Bound states of a waveguide link with two leads

· · A · ↑
· B C D E
← F G · ·

The lettered columns are 2, 2, 2 and 2 wide, and the rows, from the top, 3, 2 and 3 high. Each arrow continues its row or column to infinity. With hard walls, bound the eigenvalues λₙ of −∇² below the continuum.

Bounds are rounded outwards (lower ones down, upper ones up). Gaps and binding energies come from the printed numbers.

The leads are 2 and 3 wide, so the continuum's edge is π²/9 = 1.096623. Cutting off the leads and separating these pieces, with Neumann conditions on all sides that aren't entirely wall, can only lower any level that lies below the edge:

piece | size | hard on | levels/π²
A | 2×3 | left, right, top | too high: (1/2)² + (1/6)² = 5/18
BC | 4×2 | left | (1/8)² + 0 = 1/64; too high: (3/8)² + 0 = 9/64
D | 2×2 | bottom, top | too high: 0 + (1/2)² = 1/4
E | 2×2 | right, bottom | too high: (1/4)² + (1/4)² = 1/8
FG | 4×3 | right, bottom | (1/8)² + (1/6)² = 25/576; too high: (3/8)² + (1/6)² = 97/576

With two values below 1/9, at most two levels lie there. Hard walls around BCFG (4×5, with 41/400) prove at least one.

Cut each lead off. A hard wall at the cut raises the levels. A Robin wall with the coefficient κ = √(t − ε), where t is that lead's threshold, can only lower any level that lies below the energy ε. With ε at the edge, finite elements (Lehmann–Goerisch from below, Ritz from above) bracket the count:

lead kept, in widths | Robin levels ≥ | hard levels ≤ | count | time
0 | 0.7229, 1.508 | 0.9296, 1.820 | 1 | 0.3 s
1/2 | 0.7978, 1.335 | 0.8329, 1.608 | 1 | 0.4 s
3/2 | 0.8131, 1.173 | 0.8147, 1.349 | 1 | 0.5 s

Putting ε at the level gives the lower bound below, and trial tails that decay at the rate κ give the upper one. Binding is the edge minus the upper bound.

n | widest lead's κ | lower | upper | binding/edge | gap/binding
1 | 0.5316 | 0.813907 | 0.813916 | 25.8% | 0.0032%

So exactly one level lies below the edge. The maps give the trial probabilities in percent (uncertified).

n = 1, with 8% in the leads:
 · <1  ·  ·
12 16 <1 <1
40 24  ·  ·